Ising model on the lattice of corner-sharing octahedra: how to share the energy among clusters

The infinite lattice of corner-sharing octahedra consists of the integer points (x, y, z) with exactly one odd coordinate, with metric R² = x² + y² + z². Each site has a spin σ = ±1, and H = Σ J σᵢσⱼ − Σ h σᵢ, counting each pair once, with couplings labelled by symmetry class.

class | R² | example | pairs per site
1 | 2 | (1,0,0) to (0,1,0) | 4
2 | 4 | (0,1,0) to (2,1,0), ends share 2 class-1 neighbours | 2
2′ | 4 | (−1,0,0) to (1,0,0), ends share 4 class-1 neighbours | 1
3 | 6 | (2,1,0) to (0,0,1) | 8

Bound the ground-state energy per site, E₀, for (J₁, J₂, J₂′, J₃, h) = (3, −3, 2, 1, 3), (3, 1, 1, 2, 33) and (4, 2, 1, −1, 17).

With spatial averages M = ⟨σ⟩ and C = ⟨σᵢσⱼ⟩, the energy per site is E = 4J₁C₁ + 2J₂C₂ + J₂′C₂′ + 8J₃C₃ − hM. If a cluster's energy ε averages to E over its symmetry images, then E₀ ≥ min ε. Equal shares divide each coefficient by the number of such terms in the cluster. Optimized shares, from a linear program, move weight between terms that are congruent under the lattice's symmetries. Consistent marginals also allow differences of congruent products that are not in H, which average to zero too. Every bound is checked exactly on all states. The clusters need not be nested, and a site's letter also stands for its value.

sites | cluster | terms in M, C₁, C₂, C₂′, C₃ | states up to symmetry
8 | a (0,0,−1), b (2,0,−1), c (0,−1,0), d (2,−1,0), e (0,1,0), f (2,1,0), g (0,0,1), k (2,0,1) | 8, 8, 4, 4, 8 | 34
9 | a (0,0,−1), b (2,0,−1), c (0,−1,0), d (2,−1,0), e (1,0,0), f (0,1,0), g (2,1,0), k (0,0,1), l (2,0,1) | 9, 16, 4, 4, 8 | 68
12 | a (0,0,−1), b (2,0,−1), c (0,2,−1), d (2,2,−1), e (1,0,0), f (0,1,0), g (2,1,0), k (1,2,0), l (0,0,1), m (2,0,1), o (0,2,1), p (2,2,1) | 12, 20, 10, 4, 16 | 354
13 | a (1,0,−2), b (0,0,−1), c (2,0,−1), d (1,−2,0), e (0,−1,0), f (2,−1,0), g (1,0,0), k (0,1,0), l (2,1,0), m (1,2,0), o (0,0,1), p (2,0,1), r (1,0,2) | 13, 24, 8, 4, 24 | 756

The 8-site cluster can be checked by hand. The table below lists its states up to symmetry, with their sums of the terms in M, C₁, C₂, C₂′, C₃, and their energies.
For (3, −3, 2, 1, 3), equal shares for (M, C₁, C₂, C₂′, C₃) are (−3/8, 3/2, −3/2, 1/2, 1), which gives ε₁ ≥ −24.
For (3, 1, 1, 2, 33), equal shares are (−33/8, 3/2, 1/2, 1/4, 2), which gives ε₂ ≥ −25.
For (4, 2, 1, −1, 17), equal shares are (−17/8, 2, 1, 1/4, −1), which gives ε₃ ≥ −27.

abcdefgk | sums of its terms | 8ε₁ | 8ε₂ | 8ε₃
++++++++ | 8, 8, 4, 4, 8 | 104 | −16 | −32
+++++++− | 6, 4, 2, 2, 4 | 46 | −74 | −50
++++++−− | 4, 0, 4, 0, 0 | −60 | −116 | −36
+++++−+− | 4, 4, 0, 0, 0 | 36 | −84 | −4
+++++−−+ | 4, 0, 0, 0, 4 | 20 | −68 | −100
+++++−−− | 2, 0, 2, −2, 0 | −38 | −62 | −22
++++−−−− | 0, 0, 4, −4, 0 | −64 | 8 | 24
+++−+−++ | 4, 0, 0, 4, 0 | 4 | −124 | −60
+++−+−+− | 2, 4, −2, 2, −4 | 42 | −86 | 50
+++−+−−+ | 2, −4, −2, 2, 4 | 10 | −54 | −142
+++−+−−− | 0, 0, 0, 0, 0 | 0 | 0 | 0
+++−−+++ | 4, 0, 0, 0, 0 | −12 | −132 | −68
+++−−++− | 2, 0, −2, −2, 0 | 10 | −78 | −54
+++−−+−− | 0, 0, 0, −4, 0 | −16 | −8 | −8
+++−−−++ | 2, −4, 2, 2, −4 | −102 | −166 | −46
+++−−−+− | 0, 0, 0, 0, −4 | −32 | −64 | 32
+++−−−−+ | 0, −4, 0, 0, 0 | −48 | −48 | −64
+++−−−−− | −2, 0, 2, −2, 0 | −26 | 70 | 46
++−−−−++ | 0, −8, 4, 4, −8 | −192 | −200 | −24
++−−−−+− | −2, −4, 2, 2, −4 | −90 | −34 | 22
++−−−−−− | −4, 0, 4, 0, 0 | −36 | 148 | 100
+−+−+−+− | 0, 8, −4, 4, −8 | 96 | −40 | 168
+−+−+−−+ | 0, 0, −4, 0, 0 | 48 | −16 | −32
+−+−+−−− | −2, 4, −2, 2, −4 | 54 | 46 | 118
+−+−−+−+ | 0, 0, −4, −4, 0 | 32 | −24 | −40
+−+−−+−− | −2, 0, −2, −2, 0 | 22 | 54 | 14
+−+−−−−− | −4, 4, 0, 0, 0 | 60 | 180 | 132
+−−+−++− | 0, −8, −4, 4, 8 | 32 | 24 | −216
+−−+−+−− | −2, −4, −2, 2, 4 | 22 | 78 | −74
+−−+−−−− | −4, 0, 0, 0, 4 | 44 | 196 | 36
+−−−−−+− | −4, 0, 0, 4, 0 | 28 | 140 | 76
+−−−−−−+ | −4, 0, 0, 0, 0 | 12 | 132 | 68
+−−−−−−− | −6, 4, 2, 2, 4 | 82 | 322 | 154
−−−−−−−− | −8, 8, 4, 4, 8 | 152 | 512 | 240

For (3, −3, 2, 1, 3), take σ = −1 only at (1,0,0), (0,0,1), (1,0,2), with periods (2,0,0), (0,2,0), (0,0,4) (6-site cell). Its moments (M, C₁, C₂, C₂′, C₃) are (0, −1/3, 1, 1/3, −1/3), so E₀ ≤ −12. The table gives a lowest state of each cluster under equal shares, and its lower bounds. Gaps, in brackets, are relative to the ordering energy (a uniformly random configuration’s energy minus this one’s), 12. An entry “same” repeats the bound to its left.

sites | lowest state | equal | optimized | marginals
8 | ++−−−−++ | −24 (100%) | same | same
9 | ++−−+−−++ | −55/3 (53%) | −37/3 (2.8%) | −12
12 | ++++−−−−++++ | −101/5 (68%) | −40/3 (11%) | same
13 | ++++−−+−−+−−+ | −503/39 (7.5%) | −37/3 (2.8%) | −12

So E₀ = −12. On 9 sites equal shares pick ++−−+−−++, which, averaged over the cluster's symmetries, gives ⟨ae⟩ = 0 but ⟨ac⟩ = −1, although these are congruent. On 9 sites optimized shares still allow ++++−++−− (4/9), ++−−+−−++ (1/3) and ++−−+−−−− (2/9), which give ⟨aek⟩ = 1/3 but ⟨acf⟩ = −1/9.

For (3, 1, 1, 2, 33), take σ = −1 only where y ≡ 1 mod 2 (3-site cell). Its moments are (1/3, −1/3, 1, 1, −1/3), so E₀ ≤ −52/3. Gaps, in brackets, are relative to the ordering energy, 52/3.

sites | lowest state | equal | optimized | marginals
8 | ++−−−−++ | −25 (44%) | same | same
9 | ++−−+−−++ | −68/3 (31%) | −88/5 (1.5%) | −52/3
12 | ++++−−−−++++ | −156/5 (80%) | −52/3 | same
13 | ++++−−+−−++++ | −742/39 (9.8%) | −52/3 | same

So E₀ = −52/3.

For (4, 2, 1, −1, 17), take σ = −1 only at (0,0,−1), (2,1,0), (0,3,0), (0,0,1), (1,2,2), (3,2,2), with periods (4,0,0), (2,4,0), (2,0,4) (24-site cell). Its moments are (1/2, 0, 0, 2/3, 1/2), so E₀ ≤ −71/6. Gaps, in brackets, are relative to the ordering energy, 71/6. Consistent marginals gain nothing over optimized shares on these clusters.

sites | lowest state | equal | optimized
8 | +−−+−++− | −27 (128%) | same
9 | +−−++−++− | −188/9 (77%) | −58/3 (63%)
12 | +++−−−+++++− | −238/15 (34%) | −25/2 (5.6%)
13 | ++++++−++++++ | −626/39 (36%) | −12 (1.4%)

So −12 ≤ E₀ ≤ −71/6.

The linear programs for the two largest clusters took 0.1 s on 12 sites and 0.3 s on 13 sites.